Testing eleven moments of two boson modes

The a are boson annihilation operators. Does any state have these means?
  (a) ⟨a₂⟩ = 0.14, ⟨a₁³⟩ = 0.2, ⟨a₁²a₂⟩ = 0, ⟨a₁³a₂⟩ = −0.2, ⟨a₁†a₁⟩ = 0.64, ⟨a₂†a₂⟩ = 0.62, ⟨a₁²a₂²⟩ = 0, ⟨a₁†a₁a₂⟩ = 0.42, ⟨a₁†²a₁²⟩ = 0.3, ⟨a₁†a₂†a₁²⟩ = 0.3, ⟨a₁†a₂†a₁a₂⟩ = 0.32
  (b) ⟨a₂⟩ = −0.28, ⟨a₁³⟩ = 0.1, ⟨a₁²a₂⟩ = 0.6, ⟨a₁³a₂⟩ = 0, ⟨a₁†a₁⟩ = 0.32, ⟨a₂†a₂⟩ = 0.24, ⟨a₁²a₂²⟩ = 0.3, ⟨a₁†a₁a₂⟩ = 0.04, ⟨a₁†²a₁²⟩ = 0.02, ⟨a₁†a₂†a₁²⟩ = −0.12, ⟨a₁†a₂†a₁a₂⟩ = 0.82
  (c) ⟨a₂⟩ = −0.35, ⟨a₁³⟩ = −0.1, ⟨a₁²a₂⟩ = 0.1, ⟨a₁³a₂⟩ = −0.1, ⟨a₁†a₁⟩ = 0.1, ⟨a₂†a₂⟩ = 1.05, ⟨a₁²a₂²⟩ = −0.2, ⟨a₁†a₁a₂⟩ = 0.05, ⟨a₁†²a₁²⟩ = 0.2, ⟨a₁†a₂†a₁²⟩ = −0.1, ⟨a₁†a₂†a₁a₂⟩ = 0.05
  (d) ⟨a₂⟩ = 0, ⟨a₁³⟩ = 0, ⟨a₁²a₂⟩ = −0.2, ⟨a₁³a₂⟩ = 0, ⟨a₁†a₁⟩ = 1.58, ⟨a₂†a₂⟩ = 0.72, ⟨a₁²a₂²⟩ = −0.2, ⟨a₁†a₁a₂⟩ = −0.06, ⟨a₁†²a₁²⟩ = 1.28, ⟨a₁†a₂†a₁²⟩ = 0.32, ⟨a₁†a₂†a₁a₂⟩ = 0.08

(a) For A = x₁·a₁† + x₂·a₁†a₂† + x₃·a₁² + x₄·a₁a₂ with real x, every state has ⟨A†A⟩ = xᵀMx ≥ 0. Here Mᵢⱼ is the real part of ⟨Oᵢ†Oⱼ⟩, for the operators O in A. The given means are real, so the adjoint of each operator has the same mean:
  M₁₁ = 1 + ⟨a₁†a₁⟩; M₁₂ = ⟨a₂⟩ + ⟨a₁†a₁a₂⟩; M₁₃ = ⟨a₁³⟩; M₁₄ = ⟨a₁²a₂⟩
  M₂₂ = 1 + ⟨a₁†a₁⟩ + ⟨a₂†a₂⟩ + ⟨a₁†a₂†a₁a₂⟩; M₂₃ = ⟨a₁³a₂⟩; M₂₄ = ⟨a₁²a₂²⟩
  M₃₃ = ⟨a₁†²a₁²⟩; M₃₄ = ⟨a₁†a₂†a₁²⟩
  M₄₄ = ⟨a₁†a₂†a₁a₂⟩
With the given numbers, M = [[1.64, 0.56, 0.2, 0], [0.56, 2.58, −0.2, 0], [0.2, −0.2, 0.3, 0.3], [0, 0, 0.3, 0.32]]. No principal 2 × 2 minor is negative. Completing squares,
  50xᵀMx = (1/16)(15x₃ + 16x₄)² + (5/48)(32x₁ − 32x₂ + 3x₃)² + (1/201)(404x₁ + 67x₂)² − (56058/67)x₁².

The squared forms are independent, so a negative coefficient makes xᵀMx negative for some x, and no state has these means. For example, A = a₁† + 4a₁a₂ − 5a₁² − a₁†a₂† demands 2 − 2⟨a₂⟩ + 2⟨a₁†a₁⟩ + ⟨a₂†a₂⟩ + 8⟨a₁²a₂⟩ − 10⟨a₁³⟩ − 2⟨a₁†a₁a₂⟩ − 8⟨a₁²a₂²⟩ + 10⟨a₁³a₂⟩ + 17⟨a₁†a₂†a₁a₂⟩ − 40⟨a₁†a₂†a₁²⟩ + 25⟨a₁†²a₁²⟩ ≥ 0, but 2 − 2·0.14 + 2·0.64 + 0.62 − 10·0.2 − 2·0.42 + 10·(−0.2) + 17·0.32 − 40·0.3 + 25·0.3 = −0.28.

(b) With the given numbers, M = [[1.32, −0.24, 0.1, 0.6], [−0.24, 2.38, 0, 0.3], [0.1, 0, 0.02, −0.12], [0.6, 0.3, −0.12, 0.82]]. Completing squares,
  50xᵀMx = (5x₁ + x₃ − 6x₄)² + 5(12x₁ + 3x₂ + x₄)² + (2/37)(−96x₁ + 37x₂)² − (43555/37)x₁².

No state has these means: A = a₁† − a₁a₂ − 3a₁² demands 1 + ⟨a₁†a₁⟩ − 2⟨a₁²a₂⟩ − 6⟨a₁³⟩ + ⟨a₁†a₂†a₁a₂⟩ + 6⟨a₁†a₂†a₁²⟩ + 9⟨a₁†²a₁²⟩ ≥ 0, but 1 + 0.32 − 2·0.6 − 6·0.1 + 0.82 + 6·(−0.12) + 9·0.02 = −0.2.

(c) With the given numbers, M = [[1.1, −0.3, −0.1, 0.1], [−0.3, 2.2, −0.1, −0.2], [−0.1, −0.1, 0.2, −0.1], [0.1, −0.2, −0.1, 0.05]]. Completing squares,
  20xᵀMx = (2x₁ − 4x₂ − 2x₃ + x₄)² + (2/9)(9x₁ + x₂ + x₃)² + (2/1125)(125x₂ − 46x₃)² − (498/125)x₃².

No state has these means: A = 5a₁a₂ + 2a₁² + a₁†a₂† demands 1 + ⟨a₁†a₁⟩ + ⟨a₂†a₂⟩ + 10⟨a₁²a₂²⟩ + 4⟨a₁³a₂⟩ + 26⟨a₁†a₂†a₁a₂⟩ + 20⟨a₁†a₂†a₁²⟩ + 4⟨a₁†²a₁²⟩ ≥ 0, but 1 + 0.1 + 1.05 + 10·(−0.2) + 4·(−0.1) + 26·0.05 + 20·(−0.1) + 4·0.2 = −0.15.

(d) With the given numbers, M = [[2.58, −0.06, 0, −0.2], [−0.06, 3.38, 0, −0.2], [0, 0, 1.28, 0.32], [−0.2, −0.2, 0.32, 0.08]]. Completing squares,
  50xᵀMx = 4(4x₃ + x₄)² + (1/129)(129x₁ − 3x₂ − 10x₄)² + (2/9761)(908x₂ − 55x₄)² − (950/681)x₄².

No state has these means: A = a₁† + 7a₁a₂ − 2a₁² demands 1 + ⟨a₁†a₁⟩ + 14⟨a₁²a₂⟩ − 4⟨a₁³⟩ + 49⟨a₁†a₂†a₁a₂⟩ − 28⟨a₁†a₂†a₁²⟩ + 4⟨a₁†²a₁²⟩ ≥ 0, but 1 + 1.58 + 14·(−0.2) + 49·0.08 − 28·0.32 + 4·1.28 = −0.14.